Local energies for the quantum dimer model on a graph of twelve sites and 16 bonds

The bonds ⟨ij⟩ are 1–2, 1–3, 2–4, 3–4, 3–5, 4–6, 4–7, 5–7, 5–8, 6–9, 7–9, 7–10, 8–10, 9–11, 10–11, 11–12. The states are the coverings of all sites by disjoint bonds. Each way of re-pairing two dimers has amplitude −t, and adds v to the energy of the covering that allows it. Enclose the lowest eigenvalue E₀ for
  (a) t = 1; v = 0
  (b) t = 2; v = −3
  (c) t = 2; v = −1

Bounds are rounded outwards (lower ones down, upper ones up). Percentages come from the rounded numbers as printed.

(a) No off-diagonal element is positive, so by Perron–Frobenius some ground state is nonnegative and has every symmetry. The amplitudes are ψ₁ on [1–2 3–4 5–7 6–9 8–10 11–12], ψ₂ on [1–2 3–4 5–8 6–9 7–10 11–12], ψ₃ on [1–2 3–5 4–6 7–9 8–10 11–12], ψ₄ on [1–2 3–5 4–7 6–9 8–10 11–12], ψ₅ on [1–3 2–4 5–7 6–9 8–10 11–12], ψ₆ on [1–3 2–4 5–8 6–9 7–10 11–12]. On the amplitudes, H acts as
  (Hψ)₁ = −ψ₂ − ψ₄ − ψ₅
  (Hψ)₂ = −ψ₁ − ψ₆
  (Hψ)₃ = −ψ₄
  (Hψ)₄ = −ψ₁ − ψ₃
  (Hψ)₅ = −ψ₁ − ψ₆
  (Hψ)₆ = −ψ₂ − ψ₅
The row sums are −3, −2, −1, −2, −2, −2, so E₀ ≥ −3 (Gershgorin).

For any positive ψ, the lowest level is a weighted average of the entry-by-entry ratios Hψ/ψ, as the overlap of ψ with that nonnegative ground state shows. So the least ratio is a lower bound (Barta), while ⟨H⟩ is an upper bound. ψ = (4, 3, 2, 3, 3, 3) gives Hψ = (−9, −7, −3, −6, −7, −6), with ratios of about −2.25, −2.33, −1.5, −2, −2.33, −2. The least gives E₀ ≥ −7/3 ≥ −2.3334, and ⟨H⟩ = (−36 − 21 − 6 − 18 − 21 − 18)/(16 + 9 + 4 + 9 + 9 + 9) = −15/7 ≤ −2.1428.

ψ = (19, 15, 5, 11, 15, 14) gives Hψ = (−41, −33, −11, −24, −33, −30), with ratios of about −2.16, −2.2, −2.2, −2.18, −2.2, −2.14. The least gives E₀ ≥ −11/5 = −2.2, and ⟨H⟩ = (−779 − 495 − 55 − 264 − 495 − 420)/(361 + 225 + 25 + 121 + 225 + 196) = −2508/1153 ≤ −2.1751.

ψ = (78, 62, 22, 46, 62, 57) gives Hψ = (−170, −135, −46, −100, −135, −124), with ratios of about −2.18, −2.18, −2.09, −2.17, −2.18, −2.18. The least gives E₀ ≥ −85/39 ≥ −2.1795, and ⟨H⟩ = (−13260 − 8370 − 1012 − 4600 − 8370 − 7068)/(6084 + 3844 + 484 + 2116 + 3844 + 3249) ≤ −2.1752.

Hence −2.1795 ≤ E₀ ≤ −2.1752, a gap of 0.20% of the trial energy's depth below the best unsymmetrized configuration (at 0). Numerically (uncertified) E₀ ≈ −2.17533, so the lower bound has 97% of the slack.

(b) Now
  (Hψ)₁ = −9ψ₁ − 2ψ₂ − 2ψ₄ − 2ψ₅
  (Hψ)₂ = −2ψ₁ − 6ψ₂ − 2ψ₆
  (Hψ)₃ = −3ψ₃ − 2ψ₄
  (Hψ)₄ = −2ψ₁ − 2ψ₃ − 6ψ₄
  (Hψ)₅ = −2ψ₁ − 6ψ₅ − 2ψ₆
  (Hψ)₆ = −2ψ₂ − 2ψ₅ − 6ψ₆
The row sums are −15, −10, −5, −10, −10, −10, so E₀ ≥ −15.

ψ = (2, 1, 1, 1, 1, 1) gives Hψ = (−24, −12, −5, −12, −12, −10), with ratios −12, −12, −5, −12, −12, −10. The least gives E₀ ≥ −12, and ⟨H⟩ = (−48 − 12 − 5 − 12 − 12 − 10)/(4 + 1 + 1 + 1 + 1 + 1) = −11.

ψ = (15, 7, 2, 6, 7, 5) gives Hψ = (−175, −82, −18, −70, −82, −58), with ratios of about −11.67, −11.71, −9, −11.67, −11.71, −11.6. The least gives E₀ ≥ −82/7 ≥ −11.7143, and ⟨H⟩ = (−2625 − 574 − 36 − 420 − 574 − 290)/(225 + 49 + 4 + 36 + 49 + 25) = −4519/388 ≤ −11.6469.

ψ = (51, 24, 5, 20, 24, 17) gives Hψ = (−595, −280, −55, −232, −280, −198), with ratios of about −11.67, −11.67, −11, −11.6, −11.67, −11.65. The least gives E₀ ≥ −35/3 ≥ −11.6667, and ⟨H⟩ = (−30345 − 6720 − 275 − 4640 − 6720 − 3366)/(2601 + 576 + 25 + 400 + 576 + 289) ≤ −11.6556.

Hence −11.6667 ≤ E₀ ≤ −11.6556, a gap of 0.42% of the trial energy's depth below the best unsymmetrized configuration (at −9). Numerically E₀ ≈ −11.6561, so the lower bound has 95% of the slack.

(c) Now
  (Hψ)₁ = −3ψ₁ − 2ψ₂ − 2ψ₄ − 2ψ₅
  (Hψ)₂ = −2ψ₁ − 2ψ₂ − 2ψ₆
  (Hψ)₃ = −ψ₃ − 2ψ₄
  (Hψ)₄ = −2ψ₁ − 2ψ₃ − 2ψ₄
  (Hψ)₅ = −2ψ₁ − 2ψ₅ − 2ψ₆
  (Hψ)₆ = −2ψ₂ − 2ψ₅ − 2ψ₆
The row sums are −9, −6, −3, −6, −6, −6, so E₀ ≥ −9.

ψ = (3, 2, 1, 2, 2, 2) gives Hψ = (−21, −14, −5, −12, −14, −12), with ratios −7, −7, −5, −6, −7, −6. The least gives E₀ ≥ −7, and ⟨H⟩ = (−63 − 28 − 5 − 24 − 28 − 24)/(9 + 4 + 1 + 4 + 4 + 4) = −86/13 ≤ −6.6153.

ψ = (16, 11, 3, 8, 11, 10) gives Hψ = (−108, −74, −19, −54, −74, −64), with ratios of about −6.75, −6.73, −6.33, −6.75, −6.73, −6.4. The least gives E₀ ≥ −27/4 = −6.75, and ⟨H⟩ = (−1728 − 814 − 57 − 432 − 814 − 640)/(256 + 121 + 9 + 64 + 121 + 100) = −4485/671 ≤ −6.6840.

ψ = (73, 49, 13, 37, 49, 42) gives Hψ = (−489, −328, −87, −246, −328, −280), with ratios of about −6.70, −6.69, −6.69, −6.65, −6.69, −6.67. The least gives E₀ ≥ −489/73 ≥ −6.6987, and ⟨H⟩ = (−35697 − 16072 − 1131 − 9102 − 16072 − 11760)/(5329 + 2401 + 169 + 1369 + 2401 + 1764) ≤ −6.6875.

Hence −6.6987 ≤ E₀ ≤ −6.6875, a gap of 0.30% of the trial energy's depth below the best unsymmetrized configuration (at −3). Numerically E₀ ≈ −6.6876, so the lower bound has over 99% of the slack.